Weighted cluster bounds for the extended Hubbard model of poly(azomethine 2,5-thienylene)

An infinite chain of C5H3NS units is modelled by one π orbital on each of the sites A, C, D, E, F (carbon); B (imine nitrogen); G (sulfur). Each cell's bonds, with the far end's cell offset in brackets, are of eight types:
  α: A–B, with t = 2.6
  β: C–D, with t = 2.6
  γ: E–F, with t = 2.6
  δ: B–C, with t = 2.2
  ζ: D–E, with t = 2.2
  θ: F–A(1), with t = 2.2
  ι: C–G, with t = 1.7
  ν: F–G, with t = 1.7
Coordination numbers are 2 for A, B, D, E and G, and 3 for C and F.

  H = Σ_bonds [−t T_ij + V q_i q_j] + Σ_sites [(U/2) q_i² + ε q_i],

with T_ij = Σ_σ (c†_iσ c_jσ + h.c.) and q_i = n_i − Z_i. Here V = 1.5 and U = 6; ε = 0, Z = 1 on A, C, D, E and F; ε = −1.2, Z = 1 on B; ε = 0, Z = 2 on G. Energies are in eV. There are n = 9/7 electrons per site, or 9 per cell (the neutral chain has 8 per cell, so it is doped), and e is the ground-state energy per site. How well do clusters of 2 to 7 sites bound e from below?

Bounds are rounded outwards (lower ones down, upper ones up), and levels are rounded down unless marked “about”. Unless stated otherwise, gaps and percentages come from the printed numbers.

Single bonds. Sharing each site's terms equally among its bonds writes H − μ Σ q_i, with μ = 6, as a sum of two-site operators h.
  α, 1 per cell (1 = A, 2 = B): h = −2.6 T_12 + 1.5 q_1 q_2 + 1.5(q_1² + q_2²) − 3 q_1 − 3.6 q_2. Its lowest level, with two electrons, is −4.5295.
  β, 1 per cell (1 = C, 2 = D): h = −2.6 T_12 + 1.5 q_1 q_2 + q_1² + 1.5 q_2² − 2 q_1 − 3 q_2. Its lowest level, with two electrons, is −4.8027.
  γ, 1 per cell (1 = E, 2 = F): h = −2.6 T_12 + 1.5 q_1 q_2 + 1.5 q_1² + q_2² − 3 q_1 − 2 q_2. Its lowest level, with two electrons, is −4.8027.
  δ, 1 per cell (1 = B, 2 = C): h = −2.2 T_12 + 1.5 q_1 q_2 + 1.5 q_1² + q_2² − 3.6 q_1 − 2 q_2. Its lowest level, with two electrons, is −4.1555.
  ζ, 1 per cell (1 = D, 2 = E): h = −2.2 T_12 + 1.5 q_1 q_2 + 1.5(q_1² + q_2²) − 3(q_1 + q_2). Its lowest level, with two electrons, is −3.7135.
  θ, 1 per cell (1 = F, 2 = A): h = −2.2 T_12 + 1.5 q_1 q_2 + q_1² + 1.5 q_2² − 2 q_1 − 3 q_2. Its lowest level, with two electrons, is −4.0179.
  ι, 1 per cell (1 = C, 2 = G): h = −1.7 T_12 + 1.5 q_1 q_2 + q_1² + 1.5 q_2² − 2 q_1 − 3 q_2. Its lowest level, with four electrons, is −1.
  ν, 1 per cell (1 = F, 2 = G): the same h as ι.
A cell has ⟨Σ q_i⟩ = 1, so e ≥ [−4.5295 − 4.8027 − 4.8027 − 4.1555 − 3.7135 − 4.0179 − 1 − 1 + 6]/7 ≥ −3.1460.

Upper bounds come from trial states. Uncorrelated sites, filled at random so as to minimize just the on-site terms, have energy 9/35. A Hartree–Fock state with no appreciable local spins and about equal densities on equivalent sites gives e ≤ −1.5948. Matrix-product states of bond dimension 16, 40 and 100 give e ≤ −1.6976, −1.7146 and −1.7176. A gap is the distance from a lower bound to −1.7176, relative to the energy 9/35 + 1.7176 ≈ 1.9747 gained over the uncorrelated sites.

Anderson's clusters. Averaging a ground state over the lattice's symmetries keeps its energy and gives equivalent terms equal means. So if a cluster operator h has the same total coefficient, for each type of term, as one cell of H − μ Σ q_i, then 7e − μ = ⟨h⟩, which is at least the lowest level λ of h over all sectors of particle number and Sᶻ. Each bound has its own best μ, and a cluster's means refer to a mixture of the lowest states of h with the right density. Several clusters (I, II, …) may share h, and then their λ add. In equal sharing, each of them counts once for every symmetric copy that it has per cell. The table gives the lower bound on e when each total is shared equally, and when the shares are optimized. Sites are named by position, so B1 is site B of cell 1.
row | sites | shape | bonds | largest sector | equal weights | optimized | gap | seconds
(a) | C0 D0 E0; E0 F0 A1; A0 B0 C0; C0 F0 G0 | path; path; path; path | 1β 1ζ; 1γ 1θ; 1α 1δ; 1ι 1ν | 9 | −2.4008 | −2.3389 | 31% | 0.2
(b) | B0 C0 D0 G0; E0 F0 G0 A1; C0 D0 E0 F0; F0 A1 B1 C1 | star; star; path; path | 1β 1δ 1ι; 1γ 1θ 1ν; 1β 1γ 1ζ; 1α 1δ 1θ | 36 | −2.2610 | −2.0515 | 17% | 0.5
(c) | C0 D0 E0 F0 G0; E0 F0 A1 B1 C1; A0 B0 C0 D0 G0 | 5-ring; path; tree | 1β 1γ 1ζ 1ι 1ν; 1α 1γ 1δ 1θ; 1α 1β 1δ 1ι | 100 | −2.2071 | −1.9643 | 12% | 1
(d) | B0 C0 D0 E0 F0 G0; E0 F0 G0 A1 B1 C1 | 5-ring, one dangling site; tree | 1β 1γ 1δ 1ζ 1ι 1ν; 1α 1γ 1δ 1θ 1ν | 400 | −2.0635 | −1.9128 | 9.9% | 1
(e) | B0 C0 D0 E0 F0 G0 A1; C0 D0 E0 F0 A1 B1 C1 | 5-ring, two dangling sites; path | 1β 1γ 1δ 1ζ 1θ 1ι 1ν; 1α 1β 1γ 1δ 1ζ 1θ | 1225 | −2.0176 | −1.8598 | 7.2% | 5
(f) | B0 C0 D0 E0 F0 G0 A1; D0 E0 F0 G0 A1 B1 C1 | 5-ring, two dangling sites; tree | 1β 1γ 1δ 1ζ 1θ 1ι 1ν; 1α 1γ 1δ 1ζ 1θ 1ν | 1225 | −2.0834 | −1.8511 | 6.8% | 3
With equal weights (f) loses to some smaller cluster. Optimized, (c) with 5 sites beats every equal-weight row.

Number the sites as listed, from 1. Row (a) has bonds β 12, ζ 23 in I, γ 12, θ 23 in II, α 12, δ 23 in III and ι 13, ν 23 in IV. In its certificate, at μ = 1.92, h is the sum over rows of the coefficient times the average of the operators.
operators | equal share | mean at equal shares (uncertified) | optimized coefficient, rounded
q_i² on A, total 3:
  II: q_3² | 1/2 | 0.64 | 1.46
  III: q_1² | 1/2 | 0.36 | 1.54
q_i² on C, total 3:
  I: q_1² | 1/3 | 0.53 | 1.46
  III: q_3² | 1/3 | 0.36 | 1.04
  IV: q_1² | 1/3 | 0.27 | 0.5
q_i² on E, total 3:
  I: q_3² | 1/2 | 0.59 | 1.32
  II: q_1² | 1/2 | 0.57 | 1.68
q_i² on F, total 3:
  II: q_2² | 1/2 | 0.48 | 2.9
  IV: q_2² | 1/2 | 0.27 | 0.1
q_i on A, total −1.92:
  II: q_3 | 1/2 | 0.59 | −0.62
  III: q_1 | 1/2 | 0.03 | −1.3
q_i on C, total −1.92:
  I: q_1 | 1/3 | 0.42 | −0.97
  III: q_3 | 1/3 | 0.02 | −0.44
  IV: q_1 | 1/3 | 0.15 | −0.51
q_i on E, total −1.92:
  I: q_3 | 1/2 | 0.54 | −0.69
  II: q_1 | 1/2 | 0.48 | −1.23
q_i on F, total −1.92:
  II: q_2 | 1/2 | −0.08 | −1.82
  IV: q_2 | 1/2 | 0.19 | −0.1
The terms that leave no choice add −2.6 T_12 − 2.2 T_23 + 3 q_2² + 1.5 q_1 q_2 + 1.5 q_2 q_3 − 1.92 q_2 on I; −2.6 T_12 − 2.2 T_23 + 1.5 q_1 q_2 + 1.5 q_2 q_3 on II; −2.6 T_12 − 2.2 T_23 + 3 q_2² + 1.5 q_1 q_2 + 1.5 q_2 q_3 − 3.12 q_2 on III; −1.7 T_13 − 1.7 T_23 + 3 q_3² + 1.5 q_1 q_3 + 1.5 q_2 q_3 − 1.92 q_3 on IV.
With 0, 1, 2, … electrons the lowest levels are about 12.36, 2.53, −3.82, −5.286, −5.287, −1.42, 5.20 on I; 12.71, 2.95, −3.54, −5.215, −5.211, −1.27, 5.37 on II; 13.44, 2.65, −4.29, −5.557, −5.558, −2.11, 3.72 on III; 23.05, 8.60, −0.49, −1.54, −2.236, −1.64, −0.01 on IV. The proved minima give e ≥ [−5.2867 − 5.2155 − 5.5579 − 2.2360 + 1.92]/7 ≥ −2.3395. A separate certificate, not shown, has less rounded coefficients, and its own minima over all particle numbers give −2.3389. Equal weights let ⟨q_3⟩ in II exceed ⟨q_1⟩ in III by 0.56, and the optimum brings both to about 0.38.

Reweighting (a) gains 0.0619, or 9.1% of its gap at equal weights. By the unrounded bounds of separate runs, reweighting only q_i² gives 66% of that gain and only q_i gives 46%.

The gap 0.6213 of (a) splits among the terms of H by the difference of their uncertified means:
term | coefficient per site | mean in the bound | in the best trial state | part of the gap
T_ij on α bonds | −13/35 | 1.35071 | 1.18810 | 0.0604
T_ij on β bonds | −13/35 | 1.44734 | 1.29698 | 0.0558
T_ij on γ bonds | −13/35 | 1.40955 | 1.25482 | 0.0575
T_ij on δ bonds | −11/35 | 1.37358 | 0.98297 | 0.1228
T_ij on ζ bonds | −11/35 | 1.31132 | 1.08582 | 0.0709
T_ij on θ bonds | −11/35 | 1.34917 | 1.05078 | 0.0938
T_ij on ι bonds | −17/70 | 0.99951 | 0.50339 | 0.1205
T_ij on ν bonds | −17/70 | 1.19587 | 0.47995 | 0.1739
q_i² on A | 3/7 | 0.49417 | 0.39564 | −0.0422
q_i² on B | 3/7 | 0.45206 | 0.47775 | 0.0110
q_i² on C | 3/7 | 0.48268 | 0.40821 | −0.0319
q_i² on E | 3/7 | 0.50207 | 0.40068 | −0.0435
q_i² on G | 3/7 | 0.43447 | 0.12676 | −0.1319
q_i q_j on β bonds | 3/14 | −0.21283 | −0.16270 | 0.0107
q_i q_j on γ bonds | 3/14 | −0.20390 | −0.14804 | 0.0120
q_i q_j on δ bonds | 3/14 | −0.15687 | −0.08491 | 0.0154
q_i q_j on ζ bonds | 3/14 | −0.17568 | −0.11079 | 0.0139
q_i q_j on θ bonds | 3/14 | −0.18844 | −0.10951 | 0.0169
q_i q_j on ι bonds | 3/14 | −0.24457 | −0.05337 | 0.0410
q_i q_j on ν bonds | 3/14 | −0.18989 | −0.05668 | 0.0285
q_i on B | −6/35 | 0.18057 | 0.33788 | −0.0270
Three smaller terms, not listed, make up −0.0074. These approximate parts add up to 0.6211.

Result: −1.8511 ≤ e ≤ −1.7176 eV, a gap of 6.8%. The lower bound comes from row (f), by a separate certificate that is not shown. The best mean-field energy found, −1.5948, is too high by 0.1228 to 0.2563.